Casimir inequalities for a spin-½ Heisenberg strip with three sites, one triangle and two squares per cell

Each cell n ∈ ℤ has spins aₙ, bₙ and cₙ of length ½ (ħ = 1), and

H = Σₙ [aₙ·bₙ + 2 (aₙ·cₙ + cₙ·aₙ₊₂) + aₙ·bₙ₊₁ + bₙ·aₙ₊₁ + bₙ·cₙ₊₁].

Bound the ground-state energy per cell, e, in exact rationals by adding angular momenta.

Bounds and percentage ranges are rounded outwards (lower ends down, upper ends up), but a fraction's decimal after ≈ is rounded to the nearest. The gap and percentages come from the printed bounds.

Averaged over n, let x = ⟨aₙ·bₙ⟩, y = ⟨aₙ·cₙ⟩, z = ⟨aₙ·bₙ₊₁⟩, u = ⟨bₙ·aₙ₊₁⟩, v = ⟨bₙ·cₙ₊₁⟩ and w = ⟨cₙ·aₙ₊₂⟩, so that e = x + 2y + z + u + v + 2w. A block here is two groups of spins, with one coupling inside each and one between them. The pairs in a group of total length A add up to [A(A + 1) − Σs(s + 1)]/2, and groups of lengths A ≥ B have a scalar product in [−B(A + 1), AB]. A block's lowest level is a linear inequality on the means, and a linear program combines these.

Single bonds give x ≥ −3/4, y ≥ −3/4, z ≥ −3/4, u ≥ −3/4, v ≥ −3/4 and w ≥ −3/4, so e ≥ −3/4 − 3/2 − 3/4 − 3/4 − 3/4 − 3/2 = −6.

Blocks of three spins:
- a₃·(c₁ + b₃) ≥ −½×(1 + 1), so x + w ≥ −1 (the last optimum had −3/2).
- a₁·(c₁ + b₂) ≥ −½×(1 + 1), so y + z ≥ −1 (was −3/2).
- (b₁ + a₂ + c₂)² ≥ 3/4 (spin ½ or more) puts its three pairs' sum at or above (3/4 − 3×3/4)/2, so y + u + v ≥ −3/4 (was −9/4).
- c₁·(a₁ + a₃) ≥ −½×(1 + 1), so y + w ≥ −1 (was −3/2).
- a₃·(c₁ + b₄) ≥ −½×(1 + 1), so z + w ≥ −1 (was −3/2).
Then e = (x + w) + (1/2)(y + z) + (y + u + v) + (1/2)(y + w) + (1/2)(z + w) ≥ −1 − 1/2 − 3/4 − 1/2 − 1/2 = −13/4 = −3.25. An optimal point is x = −1/2, y = −1/2, z = −1/2, u = −1/2, v = 1/4, w = −1/2.

Blocks of four spins:
- a₃·(c₁ + c₃ + b₄) ≥ −½×(3/2 + 1), so y + z + w ≥ −5/4 (was −3/2).
Then e = (x + w) + (y + z + w) + (y + u + v) ≥ −1 − 5/4 − 3/4 = −3. An optimal point is x = −1/4, y = −1/4, z = −1/4, u = −1/4, v = −1/4, w = −3/4. Such blocks of five or six gain nothing in x, y, z, u, v and w alone.

Bring in the uncoupled p = ⟨cₙ·bₙ₊₁⟩ and q = ⟨cₙ·cₙ₊₂⟩, which must cancel in the end:
- a₃·(c₁ + b₃ + c₃ + b₄) ≥ −½×(2 + 1), so x + y + z + w ≥ −3/2.
- a₃·(c₁ + b₃ + b₄) ≥ −½×(3/2 + 1), so x + z + w ≥ −5/4.
- With c₁ + b₂ + c₃ of length ½ or 3/2, 3 a₃·(c₁ + b₂ + c₃) + c₁·b₂ + c₁·c₃ + b₂·c₃ is at least −9/4 − 3/4 = −3 or −15/4 + 3/4 = −3, so 3y + 3u + v + 3w + p + q ≥ −3.
- c₂·(b₁ + a₂ + a₄) ≥ −½×(3/2 + 1), so y + v + w ≥ −5/4.
- With b₂ + c₃ of length 0 or 1, −2 c₁·(b₂ + c₃) + b₂·c₃ is at least 0 − 3/4 = −3/4 or −1 + 1/4 = −3/4, so v − 2p − 2q ≥ −3/4.
Then e = (2/3)(x + y + z + w) + (1/3)(x + z + w) + (1/3)(y + u + v) + (2/9)(3y + 3u + v + 3w + p + q) + (1/3)(y + v + w) + (1/9)(v − 2p − 2q) ≥ −1 − 5/12 − 1/4 − 2/3 − 5/12 − 1/12 = −17/6 ≈ −2.8333. An optimal point is x = −1/3, y = −1/4, z = −1/3, u = −1/12, v = −5/12, w = −7/12, p = −1/12, q = 1/4.

All two-group blocks of up to six among nine consecutive spins (ordered a₁, b₁, c₁, a₂, …), with 24 unknowns, give e ≥ −371/143 ≈ −2.5944 from 12 inequalities, a separate certificate that is not printed. The uncoupled p and q were picked with hindsight, by trying subsets of the means in this program's certificate.

From above, take products of blocks in which two groups at full length are coupled to their least total spin. The projection theorem gives the moments, and a bond between blocks has their product. Periods of 1, 2 and 3 cells were searched.
- Single spins, repeated every cell: point a₁ up and b₁, c₁ down. Then x = −1/4, y = −1/4, z = −1/4, u = −1/4, v = 1/4 and w = −1/4, so e ≤ −3/2 = −1.5.
- Pairs: nothing lower was found.
- Up to four spins, repeated every three cells: couple c₁ + b₃ + c₃ (spin 3/2) with a₃ to total spin 1, pointing down, so that, for example, ⟨c₁·a₃⟩ = −5/12, ⟨cᶻ₁⟩ = −5/12 and ⟨aᶻ₃⟩ = 1/4; couple a₂ + a₄ (spin 1) with c₂ to total spin ½, pointing up, so that, for example, ⟨a₂·c₂⟩ = −1/2, ⟨aᶻ₂⟩ = 1/3 and ⟨cᶻ₂⟩ = −1/6; point b₁, b₂ down. Then x = (−2×1/6 − 5/12)/3 = −1/4, y = (−5/36 − 1/2 − 5/12)/3 = −19/54, z = (−1/6 − 5/36 − 1/8)/3 = −31/216, u = (−1/6 − 1/8 − 5/36)/3 = −31/216, v = (1/12 + 5/24 + 25/144)/3 = 67/432 and w = (−5/12 − 1/2 − 5/36)/3 = −19/54, so e ≤ −773/432 ≈ −1.7894.

Numerically, locally translation-invariant density matrices on 11 spins certify e ≥ −2.351 (0.9 s for the best cluster tried), and a matrix-product state of bond dimension 32 certifies e ≤ −2.232 (1 s). The gap between the rational bounds −371/143 (from all two-group blocks) and −773/432 is 0.805, about 36% of |e| ≈ 2.232. By the numerical bounds, the rational lower bound's own error is 30 to 46% of that gap.

The matrix-product state has x = −0.2751, y = −0.3786, z = −0.2900, u = −0.2601, v = 0.1852, w = −0.4177, p = 0.2242 and q = 0.1982 (uncertified). Its excess over −17/6 is the sum of each inequality's slack times its multiplier:

inequality | slack | multiplier | product
x + y + z + w ≥ −3/2 | 0.1386 | 2/3 | 0.0924
x + z + w ≥ −5/4 | 0.2672 | 1/3 | 0.0891
y + u + v ≥ −3/4 | 0.2965 | 1/3 | 0.0988
3y + 3u + v + 3w + p + q ≥ −3 | 0.4384 | 2/9 | 0.0974
y + v + w ≥ −5/4 | 0.6389 | 1/3 | 0.2130
v − 2p − 2q ≥ −3/4 | 0.0904 | 1/9 | 0.0100

These products, from the rounded means, add up to 0.6007.

With coupling J on the y and w bonds, e = x + Jy + z + u + v + Jw. Keep to coupled pairs. Other blocks then matter too:
- b₂·(a₁ + a₂ + a₃ + c₃) ≥ −½×(2 + 1), so x + z + u + v ≥ −3/2.

J | optimal x, y, z, u, v, w | e ≥
0 to 1 | −1/4, −1/4, −3/4, −1/4, −1/4, −1/4 | −3/2 − (1/2)J
1 to 4 | −1/4, −1/4, −1/4, −1/4, −1/4, −3/4 | −1 − J